Shooting with a truncated series for a quadratic-plus-quartic potential in four dimensions

(a) A particle in four dimensions has H = −∇² + V with V = 2r⁴ + r²/4 (ħ²/2m = 1). E₀ is its lowest energy. Enclose E₀ with a few terms of a Taylor series.
(b) As in (a), with V = 2r⁴ + 9r².

Bounds are rounded outwards (lower ones down, upper ones up). Gaps and percentages come from the rounded numbers as printed.

(a) The ground state has no node, so work among radial states. Here ∇²ψ = ψ″ + 3ψ′/r, with weight r³.

Solve (H − E)Pφ = 0 by a series P = Σcₙrⁿ with c₀ = 1, and cut it off, leaving (H − E)Pφ = Rφ. If P > 0 and R ≥ 0, Barta's inequality gives E₀ ≥ E. If R ≤ 0 up to a first zero of P, then Pφ cut off there is a trial state, and E₀ ≤ E.

With E = 20/3 and φ = e^(−3r²/4), n(n + 2)cₙ = (3n − 20/3)cₙ₋₂ − 2cₙ₋₄ + 2cₙ₋₆. So c₂ = (−2/3)/8 = −1/12, c₄ = (−4/9 − 2)/24 = −11/108 and c₆ = (−187/162 + 1/6 + 2)/48 = 41/1944. Stopping there,
  P = 41r⁶/1944 − 11r⁴/108 − r²/12 + 1 = (r² − 4)²(41r²/1944 + 1/16) + 17r⁴/3888 + 77r²/972 > 0
  R = 41r¹⁰/972 − 239r⁸/972 + 587r⁶/1458 = (41/972)r⁶(r² − 239/82)² + 21173r⁶/478224 ≥ 0
so E₀ ≥ 20/3 > 6.66.

With E = 36/5 and φ = e^(−3r²/2), n(n + 2)cₙ = (6n − 36/5)cₙ₋₂ − (35/4)cₙ₋₄ + 2cₙ₋₆. So c₂ = (24/5)/8 = 3/5, c₄ = (252/25 − 35/4)/24 = 133/2400 and c₆ = (399/250 − 21/4 + 2)/48 = −827/24000. Stopping there,
  P(3) = 1 + 27/5 + 3591/800 − 200961/8000 < 0
  −R = 827r¹⁰/12000 − 2639r⁸/6400 + 165791r⁶/240000 = (827/12000)r⁶(r² − 3)² + 37r⁸/32000 + 16931r⁶/240000 ≥ 0 up to r = 3
so E₀ ≤ 36/5 = 7.2.

So 6.66 ≤ E₀ ≤ 7.20, a gap of 7.7% of the zero-point energy. Numerically (uncertified) E₀ ≈ 7.018. On the same scale the lower bound misses it by 5.1%, and the upper by 2.6%.

(b) With E = 64/5 and φ = e^(−r²), n(n + 2)cₙ = (4n − 64/5)cₙ₋₂ + 5cₙ₋₄ + 2cₙ₋₆. So c₂ = (−24/5)/8 = −3/5 and c₄ = (−48/25 + 5)/24 = 77/600. Stopping there,
  P = 77r⁴/600 − 3r²/5 + 1 = (77/600)(r² − 180/77)² + 23/77 > 0
  R = 77r⁸/300 − 67r⁶/120 + 164r⁴/375 = (77/300)r⁴(r² − 5/4)² + r⁶/12 + 871r⁴/24000 ≥ 0
so E₀ ≥ 64/5 = 12.8.

With E = 13 and φ = e^(−3r²/2), n(n + 2)cₙ = (6n − 13)cₙ₋₂ + 2cₙ₋₆. So c₂ = (−1)/8 = −1/8, c₄ = (−11/8)/24 = −11/192, c₆ = (−253/192 + 2)/48 = 131/9216 and c₈ = (4585/9216 − 1/4)/80 = 2281/737280. Stopping there,
  P = 2281r⁸/737280 + 131r⁶/9216 − 11r⁴/192 − r²/8 + 1 = (r² − 4)²(2281r⁴/737280 + 3r²/128 + 1/16) + 159r⁶/10240 + 839r⁴/46080 > 0
  R = 2281r¹²/368640 + 131r¹⁰/4608 + 22727r⁸/737280 ≥ 0
so E₀ ≥ 13.

With E = 66/5 and φ = e^(−7r²/4), n(n + 2)cₙ = (7n − 66/5)cₙ₋₂ − (13/4)cₙ₋₄ + 2cₙ₋₆. So c₂ = (4/5)/8 = 1/10 and c₄ = (37/25 − 13/4)/24 = −59/800. Stopping there,
  P(3) = 1 + 9/10 − 4779/800 < 0
  −R = 59r⁸/400 − 1407r⁶/3200 + 449r⁴/1000 = (59/400)r⁴(r² − 3/2)² + 9r⁶/3200 + 937r⁴/8000 ≥ 0 up to r = 3
so E₀ ≤ 66/5 = 13.2.

So 13.000 ≤ E₀ ≤ 13.200, a gap of 1.5% of the zero-point energy. Numerically (uncertified) E₀ ≈ 13.1122. On the same scale the lower bounds 12.800 and 13.000 miss it by 2.4% and 0.86%, and the upper by 0.67%.